Ground state of a quantum tree with five Dirichlet ends

The wires are AB, AC, DE, DF, GO, IO of length 1; DG, GH, GI, IJ, AO, JO, JO of length 2; AD, IK of length 3. On each, the Hamiltonian is −d²/dx². At an end marked O, ψ = 0. At the vertices A to K, ψ is continuous and its outgoing slopes add up to zero. Bound the lowest level λ₁.

Bounds are rounded outwards (lower ones down, upper ones up), and the tabulated energies are rounded up. Gaps come from the printed bounds.

The total length is 26, and cutting AB, AC, DE, DF, GH or IK would isolate a part from O, so rearrangement onto an interval with one free end gives λ₁ ≥ π²/2704 ≥ 0.00365.

The torsion function w solves −w″ = 1. Its vertex values, named after the vertices, obey Σ(own − neighbour's)/ℓ = Σℓ/2, summed over a vertex's wires, of lengths ℓ:

17A − 6B − 6C − 2D = 21
−2A + 2B = 1
−2A + 2C = 1
−2A + 17D − 6E − 6F − 3G = 21
−2D + 2E = 1
−2D + 2F = 1
−D + 5G − H − I = 7
−G + H = 2
−3G + 14I − 3J − 2K = 24
−I + 3J = 6
−2I + 2K = 9

So (A, B, C, D, E, F, G, H, I, J, K) = (2562, 2678, 2678, 3273, 3389, 3389, 1659, 2123, 1275, 889, 2319)/232.

wire | ℓ | w, with x from the first end | maximum | ∫w | ∫w²
AB | 1 | 1281/116 + x − x²/2 | 11.54 at B | 11.376 | 129.45
AC | 1 | 1281/116 + x − x²/2 | 11.54 at C | 11.376 | 129.45
AD | 3 | 1281/116 + 585x/232 − x²/2 | 14.22 at x = 585/232 | 39.976 | 535.39
DE | 1 | 3273/232 + x − x²/2 | 14.608 at E | 14.441 | 208.57
DF | 1 | 3273/232 + x − x²/2 | 14.608 at F | 14.441 | 208.57
DG | 2 | 3273/232 − 575x/232 − x²/2 | 14.11 at D | 21.925 | 248.47
GH | 2 | 1659/232 + 2x − x²/2 | 9.151 at H | 16.968 | 144.67
GI | 2 | 1659/232 + 5x/29 − x²/2 | 7.166 at x = 5/29 | 13.313 | 89.12
IJ | 2 | 1275/232 + 39x/232 − x²/2 | 5.510 at x = 39/232 | 9.994 | 50.45
IK | 3 | 1275/232 + 3x − x²/2 | 9.996 at K | 25.487 | 221.93
AO | 2 | 1281/116 − 1049x/232 − x²/2 | 11.04 at A | 11.710 | 88.93
GO | 1 | 1659/232 − 1543x/232 − x²/2 | 7.151 at G | 3.659 | 17.65
IO | 1 | 1275/232 − 1159x/232 − x²/2 | 5.496 at I | 2.831 | 10.53
JO | 2 | 889/232 − 425x/464 − x²/2 | 3.832 at J | 4.499 | 12.61
JO | 2 | 889/232 − 425x/464 − x²/2 | 3.832 at J | 4.499 | 12.61

For a positive function, the least value of −w″/w is a lower bound (Barta), so λ₁ ≥ 1/max w ≥ 0.06845. As a trial state, w gives λ₁ ≤ ∫w/∫w² ≈ 206.50/2108.4, at most 0.09795.

Grounding one more vertex (ψ = 0 there) gives a lowest level of at most λ₂. The new torsion function peaks at 9.610 for A, 11.32 for B, 11.32 for C, 8.963 for D, 9.313 for E, 9.313 for F, 81/8 for G, 12.98 for H, 617/46 for I, 489/34 for J and 14.25 for K. With D grounded it has A = 27/5, B = 59/10, C = 59/10, E = 1/2, F = 1/2, G = 138/41, H = 220/41, I = 183/41, J = 143/41, K = 735/82 and peaks at K, so Barta gives λ₂ ≥ 0.111.

The energy of w is 206.50/2108.4 ≈ 0.09794, and its variance is 26/2108.4 − 0.09794² ≈ 0.00274. Temple's bound is 0.09794 − 0.00274/(0.111 − 0.09794), which leaves nothing. Each further step solves −v″ = w and replaces w by v. The table gives its energy and variance, and Temple's bound both with λ₂ ≥ 0.111 and with λ₂ ≥ 0.171, which an exact count of levels proves.

step | upper | variance | lower, with 0.111 | with 0.171 | smaller gap/upper | time so far
1 | 0.09795 | 0.00274 | no bound | 0.06044 | 38% | <1 ms
2 | 0.090803 | 0.0001699 | 0.08239 | 0.08868 | 2.3% | 2 ms
3 | 0.08959 | 3.6×10⁻⁵ | 0.08790 | 0.08914 | 0.50% | 4 ms
4 | 0.089273 | 9.3×10⁻⁶ | 0.08884 | 0.08915 | 0.14% | 6 ms

With the bound on λ₂ at 1.92 times the last energy, this converges slowly. On a wire of length ℓ, a solution of energy k² is fixed by its end values, which allows an exact count. The number of levels below k² is Σ⌊kℓ/π⌋ plus the number of negative Gaussian pivots of the vertex matrix with diagonal Σ cot kℓ and off-diagonals −1/sin kℓ.

Here every kℓ is below π, so only the pivots count.

k | pivots, A to K | count
0.2985 | 8.77, 1.93, 1.03, 7.78, 1.76, 0.512, 2.91, 0.384, 2.83, 3.30, 0.025 | 0
0.2986 | 8.77, 1.93, 1.03, 7.78, 1.76, 0.511, 2.90, 0.380, 2.77, 3.27, −0.00061 | 1

The count alone gives 0.089102 ≤ λ₁ ≤ 0.089162. The iteration's best lower bound is sharper, so in all 0.08915 ≤ λ₁ ≤ 0.089162.